3-state Potts model on the stuffed kagome lattice, with J₁, J₁′, J₂ and J₂′

The infinite stuffed kagome lattice consists of the integer points (x, y), of type A where x and y are both even and B elsewhere, with metric R² = x² + xy + y². Each site has one of 3 colours s, and H = Σ J δ(sᵢ, sⱼ), counting each pair once, with couplings labelled by symmetry class.

class | R² | example | pairs per site
1 | 1 | (0,0) to (1,0), A–B | 3/2
1′ | 1 | (1,0) to (0,1), B–B | 3/2
2 | 3 | (0,0) to (1,1), A–B | 3/2
2′ | 3 | (−1,0) to (0,1), B–B | 3/2

Bound the ground-state energy per site, E₀, for (J₁, J₁′, J₂, J₂′) = (12, −4, −1, 3), (5, 2, −1, 2), (−6, 2, 1, −1) and (−12, 11, 3, 1).

With spatial averages P = ⟨δ(sᵢ, sⱼ)⟩, the energy per site is E = (3/2)J₁P₁ + (3/2)J₁′P₁′ + (3/2)J₂P₂ + (3/2)J₂′P₂′. An inequality that holds in every state of a small cluster can be averaged over all the cluster's symmetry images. That makes it a linear constraint on these moments in any configuration, periodic or not. Below, a, b, c, … are the values on a cluster's sites, in order, and brackets give the classes of their pairs. Each step adds a constraint that the last optimum violates, and minimizes E again. The steps were picked from a wider search, with the final certificate known.

For (12, −4, −1, 3), E = 18P₁ − 6P₁′ − (3/2)P₂ + (9/2)P₂′. Term by term, E ≥ −15/2 at the moments (P₁, P₁′, P₂, P₂′) = (0, 1, 1, 0).
On the triangle a (1,0), b (−1,1), c (0,1) [ac, bc in class 1′; ab in 2′], weights 1, 1, −1 give ⟨Σ N²⟩ = 3 − 4P₁′ + 2P₂′ ≥ 1, or L₁ = 1 − 2P₁′ + P₂′ ≥ 0. Here N is the total weight of the sites of one colour, and 3 integers with a given sum have the least Σ N² when as equal as possible. It was −1 at the last optimum; now linear programming gives E ≥ −9/2 at (0, 1/2, 1, 0).
On the triangle a (0,0), b (1,0), c (1,1) [ab in 1; bc in 1′; ac in 2], weights 1, 1, −1 give ⟨Σ N²⟩ = 3 + 2P₁ − 2P₁′ − 2P₂ ≥ 1, or L₂ = 1 + P₁ − P₁′ − P₂ ≥ 0. It was −1/2; now E ≥ −15/4 at (0, 1/2, 1/2, 0).
On the centred triangle a (1,−1), b (−1,0), c (0,0), d (0,1) [ac, bc, cd in 1; ab, ad, bd in 2′], unit weights give ⟨Σ N²⟩ = 4 + 6P₁ + 6P₂′ ≥ 4+1+1, or L₃ = −1 + 3P₁ + 3P₂′ ≥ 0. It was −1; now E ≥ −3 at (0, 2/3, 1/3, 1/3).
The certificate is E + 3 = (9/4)L₁ + (3/2)L₂ + (3/4)L₃ + (57/4)P₁, in which no term is negative. From above, a search of periodic cells suggests colour 1 at (2,−1), (0,0), (3,0), (−1,2), (2,2), (−1,3), (0,3); colour 2 at (1,0), (0,1), (1,1), (2,1), (1,2), (0,4), (0,6); otherwise colour 3, with periods (4,−4), (2,4) (24-site cell). Per cell 0 of 36, 24 of 36, 12 of 36 and 12 of 36 pairs are alike, which matches the optimum, so E₀ = −3.
Relative to the ordering energy (a uniformly random configuration’s energy minus this one’s), 5 + 3 = 8, the gap went 56%, 19%, 9.4%, 0, and dropping one constraint reopens it to 19% (L₁), 13% (L₂) or 9.4% (L₃). For general couplings the multipliers are (3J₂ − 3J₁′)/4 on L₁, −3J₂/2 on L₂, (J₁′ − J₂ + 2J₂′)/4 on L₃ and (6J₁ − 3J₁′ + 9J₂ − 6J₂′)/4 on P₁. Varying J₂ alone, the proof holds for −4 ≤ J₂ ≤ 0. Above 0 the structure is beaten by colour 1 at (0,0), (0,2); colour 2 at (0,1), (1,1); otherwise colour 3, with periods (2,0), (−2,4) (8-site cell), with moments (0, 2/3, 0, 1/3).

For (5, 2, −1, 2), E = (15/2)P₁ + 3P₁′ − (3/2)P₂ + 3P₂′. With L₁ to L₃, E ≥ −1/2 at (0, 0, 1, 1/3).
On (2,0), (0,1), (1,2) [ab, ac in 2; bc in 2′], weights −1, 1, 1 give ⟨Σ N²⟩ = 3 − 4P₂ + 2P₂′ ≥ 1, or L₄ = 1 − 2P₂ + P₂′ ≥ 0. It was −2/3; now E ≥ 0 at (0, 0, 2/3, 1/3).
On the rhombus a (0,0), b (1,0), c (−1,1), d (0,1) [ab, ac, ad in 1; bd, cd in 1′; bc in 2′], unit weights give ⟨Σ N²⟩ = 4 + 6P₁ + 4P₁′ + 2P₂′ ≥ 4+1+1, or L₅ = −1 + 3P₁ + 2P₁′ + P₂′ ≥ 0. It was −2/3; now E ≥ 1 at (0, 1/3, 2/3, 1/3).
On a (0,0), b (1,0), c (2,0), d (2,1), e (0,2), with [ab] for δ(a, b), add these lines, whose means follow the arrows:
  3[cd] + 2[bc] + [ab] → 6P₁
  −2[be] − 3[de] → −5P₂
  3[bd] → 3P₂′
  [ac] + [ae] − 2[ce] → 0, in a further class 3′, with R² = 4
Over 3⁵ states the least sum is −2, so L₆ = 2 + 6P₁ − 5P₂ + 3P₂′ ≥ 0. It was −1/3; now E ≥ 11/10 at (0, 1/3, 3/5, 1/3).
On a (1,−1), b (0,0), c (1,0), d (2,0), e (−1,1), f (0,1), g (0,2), add:
  3([ab] + [bc] + [be] + [bf]) + 2([cd] + [fg]) → 16P₁
  2[cf] → 2P₁′
  −([cg] + [df]) − 3([ad] + [eg]) → −8P₂
  3([af] + [ce]) → 6P₂′
  2[dg] − ([bd] + [bg]) → 0, in class 3′
Over 3⁷ states the least sum is −2, so L₇ = 1 + 8P₁ + P₁′ − 4P₂ + 3P₂′ ≥ 0. It was −1/15; now E ≥ 9/8 at (0, 1/3, 7/12, 1/3).
The certificate is E − 9/8 = (3/16)L₃ + (21/16)L₅ + (3/8)L₇. Take colour 1 at (0,0), (1,1), (2,2), (3,3); colour 2 at (2,0), (0,1), (1,2), (3,2), (0,3), (1,3); otherwise colour 3, with periods (4,0), (0,4) (16-site 2×2 cell). Per cell 0 of 24, 8 of 24, 14 of 24 and 8 of 24 pairs are alike, which matches the optimum, so E₀ = 9/8.
Relative to the ordering energy, 4 − 9/8 = 23/8, the gap went 57%, 39%, 4.3%, 0.87%, 0, and dropping one constraint reopens it to 6.5% (L₃), 30% (L₅) or 0.87% (L₇). In this structure (3,1) and (1,3) and their periodic copies can each change at no cost, and no two share a term, so the residual entropy is at least (1/8) ln 2 per site.

For (−6, 2, 1, −1), E = −9P₁ + 3P₁′ + (3/2)P₂ − (3/2)P₂′. With L₁ to L₇, E ≥ −21/2 at (1, 0, 0, 1).
On (0,0), (1,0), (0,1) [ab, ac in 1; bc in 1′], weights −1, 1, 1 give ⟨Σ N²⟩ = 3 − 4P₁ + 2P₁′ ≥ 1, or L₈ = 1 − 2P₁ + P₁′ ≥ 0. It was −1; now E ≥ −15/2 at (1, 1, 0, 1).
On the sites of L₂, weights 1, −1, 1 give ⟨Σ N²⟩ = 3 − 2P₁ − 2P₁′ + 2P₂ ≥ 1, or L₉ = 1 − P₁ − P₁′ + P₂ ≥ 0. It was −1; now E ≥ −13/2 at (2/3, 1/3, 0, 1).
The certificate is E + 13/2 = 4L₈ + L₉ + (1/2)P₂ + (3/2)(1 − P₂′). Take colour 1 at (0,0), (0,1), (3,1), (0,2), (1,2); otherwise colour 2, with periods (2,2), (−2,4) (12-site √3×√3 cell). Per cell 12 of 18, 6 of 18, 0 of 18 and 18 of 18 pairs are alike, which matches the optimum, so E₀ = −13/2.
Relative to the ordering energy, −2 + 13/2 = 9/2, the gap went 89%, 22%, 0, and dropping one constraint reopens it to 89% (L₈) or 22% (L₉). For general couplings the multipliers are (J₁′ − J₁)/2 on L₈, (−J₁ − 2J₁′)/2 on L₉, (J₁ + 2J₁′ + 3J₂)/2 on P₂ and −3J₂′/2 on (1 − P₂′). Varying J₂ alone, the proof holds for J₂ ≥ 2/3. Below 2/3 the structure is beaten by colour 1 everywhere, with moments (1, 1, 1, 1).

For (−12, 11, 3, 1), E = −18P₁ + (33/2)P₁′ + (9/2)P₂ + (3/2)P₂′. With L₁ to L₉, E ≥ −9 at (1/2, 0, 0, 0).
On the centred triangle a (2,−1), b (0,0), c (1,0), d (1,1) [bc in 1; ac, cd in 1′; ab, bd in 2; ad in 2′], unit weights give ⟨Σ N²⟩ = 4 + 2P₁ + 4P₁′ + 4P₂ + 2P₂′ ≥ 4+1+1, or L₁₀ = −1 + P₁ + 2P₁′ + 2P₂ + P₂′ ≥ 0. It was −1/2; now E ≥ −33/4 at (1/2, 0, 0, 1/2).
On a (0,−1), b (−1,0), c (0,0), d (1,0), e (−1,1), f (0,1), add:
  −2([ac] + [cd]) − 3([bc] + [cf]) − 4[ce] → −14P₁
  3([ab] + [be] + [df] + [ef]) → 12P₁′
  [ad] + [ae] + [de] → 3P₂′
Over 3⁶ states the least sum is −5, so L₁₁ = 5 − 14P₁ + 12P₁′ + 3P₂′ ≥ 0. It was −1/2; now E ≥ −8 at (1/2, 0, 0, 2/3).
The certificate is E + 8 = (11/2)L₈ + (1/2)L₁₁ + 5P₁′ + (9/2)P₂. Take colour 1 at (3,0), (0,1), (1,2), (0,5); colour 2 at (0,0), (1,0), (2,0), (2,1), (1,3), (1,5); otherwise colour 3, with periods (2,2), (4,−4) (16-site cell). Per cell 12 of 24, 0 of 24, 0 of 24 and 16 of 24 pairs are alike, which matches the optimum, so E₀ = −8.
Relative to the ordering energy, 3/2 + 8 = 19/2, the gap went 11%, 2.6%, 0, and dropping one constraint reopens it to 8.3% (L₈) or 2.6% (L₁₁). As P₁ = 1/2 − (1/2)L₈ + (1/2)P₁′, any configuration within ε of E₀ has 1/2 − (1/11)ε ≤ P₁ ≤ 1/2 + (1/10)ε.

The searches whose results were kept took 0.1 s, with candidate clusters and inequalities already listed.